Sturmian bounds for H₅⁴⁺ as a piece of the face-centred cubic lattice

Nuclei 1–5, each of charge 1, are fixed at (0,0,1), (0,1,0), (1,1,1), (1,2,2) and (2,2,1), in units of 3/√2. An electron in ℝ³, at distances r₁, …, r₅ from them, has H = −½Δ − 1/r₁ − … − 1/r₅ in atomic units. We enclose its ground energy E.

Bounds are rounded outwards (lower ones down, upper ones up), and the ratios Mv/v up for E's lower bound and down for its upper one. Gaps and percentages of −E come from the printed bounds.

The point group C₂ makes the sites within {1,5} and {2,4} equivalent. The table gives the distances Rᵢⱼ, the potential of the other charges Zⱼ, and ⟨H⟩ (rounded up) in each nucleus's own 1s orbital. Distances, overlaps and matrices are shown rounded, but used unrounded.
site | to 1 | to 2 | to 3 | to 4 | to 5 | Σ Zⱼ/Rᵢⱼ | 1s energy
1 | 0 | 3 | 3 | 5.20 | 6 | 1.03 | −1.51
2 | 3 | 0 | 3 | 5.20 | 5.20 | 1.05 | −1.54
3 | 3 | 3 | 0 | 3 | 3 | 1.33 | −1.82
Site 3 gives E ≤ −1.82, and merging all 5 units of charge gives E ≥ −12.5.

In the inner product of −½Δ + k²/2, k/rᵢ = Σₙ Pᵢₙ/n, where Pᵢₙ projects on the n² Sturmians of shell n about site i (hydrogen orbitals, all with exponent k). So H ≥ −k²/2 exactly when K = Σ ZᵢPᵢₙ/n is at most k (Birman–Schwinger). Past shell N, replacing 1/n by 1/(N+1) raises K and gives a lower bound on E, while replacing it by 0 gives an upper bound. As Σₙ Pᵢₙ = 1, either leaves a finite matrix.

For N = 1, K ≤ 2.5 + ½Σ ZᵢPᵢ₁, and that sum's nonzero eigenvalues are those of Mᵢⱼ = S(Rᵢⱼ)Zⱼ, with the overlap S(R) = (1+kR)e^(−kR). For a positive v, the top one lies between the least and greatest (Mv)ᵢ/vᵢ (Collatz–Wielandt). At k = 3.05, S(3) = 0.0011 and the rest are under 0.0005. With v = 1 the greatest ratio is 1.005. So K ≤ 2.5 + 1.005/2 ≤ 3.05, and E ≥ −4.65125.
For the upper bound, K ≥ Σ ZᵢPᵢ₁. At k = 1.25, S(3) = 0.112, S(5.20) = 0.011 and S(6) = 0.0047. Here are M, with its columns summed over equivalent sites, and a v:
M | 1,5 | 2,4 | 3 | v | Mv/v
1 | 1.005 | 0.123 | 0.112 | 2 | 1.295
2 | 0.123 | 1.011 | 0.112 | 2 | 1.301
3 | 0.223 | 0.223 | 1 | 3 | 1.297
So K reaches 1.295 ≥ 1.25, and E ≤ −0.78125.

More shells, with k tuned, give these bounds in interval arithmetic. Only functions invariant under C₂ are needed, as the ground state is positive.
N | functions | tail 5/(N+1) | lower | upper | gap/(−E) | time
1 | 3 | 5/2 | −4.51 | −0.81 | 197% | 10 ms
2 | 13 | 5/3 | −2.76 | −1.10 | 89% | 10 ms
3 | 36 | 5/4 | −2.15 | −1.42 | 39% | 10 ms
4 | 76 | 1 | −1.97 | −1.67 | 16% | 20 ms
6 | 229 | 5/7 | −1.900 | −1.845 | 2.9% | 60 ms
8 | 512 | 5/9 | −1.888 | −1.864 | 1.3% | 0.2 s
12 | 1628 | 5/13 | −1.8812 | −1.8738 | 0.39% | 4.0 s
From N = 8 to 12 the gap falls like N^−2.9. The upper bound passes site 3's −1.82 by N = 6. An uncertified Ritz calculation in 251 Gaussians gives −1.8783.

A cut only misprices the weight beyond it. Here, uncertified, are the N = 12 trial state's weights ⟨Pᵢₙ⟩ in percent, the Gaussians' ⟨1/rᵢ⟩ = −∂E/∂Zᵢ, and the same derivative of the N = 2 lower bound.
site | n=1 | 2 | 3 | 4 | 5 | 6 | n>6 | ⟨1/rᵢ⟩ | at N=2
1 | 4.3 | 9.3 | 21.3 | 29.4 | 19.9 | 7.7 | 8.1 | 0.359 | 0.981
2 | 5.4 | 10.5 | 22.5 | 29.6 | 18.7 | 6.3 | 7.0 | 0.378 | 0.986
3 | 53.3 | 28.2 | 11.0 | 4.8 | 1.1 | 0.4 | 1.2 | 0.888 | 1.36
So ⟨−½Δ⟩ ≈ −1.878 + 2×0.359 + 2×0.378 + 0.888 ≈ 0.48. Cutting only some sites from 8 shells to 2 drops the lower bound from −1.888 to −2.168 for {1,5} (15% of −E), −2.158 for {2,4} (14%) and −1.909 for {3} (1.1%).

Changing the charge of {3}, at N = 8:
charge | E
0.25 | [−1.439, −1.408]
0.5 | [−1.555, −1.528]
0.75 | [−1.697, −1.675]
1 | [−1.888, −1.864]
1.25 | [−2.155, −2.112]
1.5 | [−2.504, −2.420]
E is concave in it, with slope −⟨1/r₃⟩. So the chords from 1 to 0.75 and 1.25 prove 0.66 ≤ ⟨1/r₃⟩ ≤ 1.17.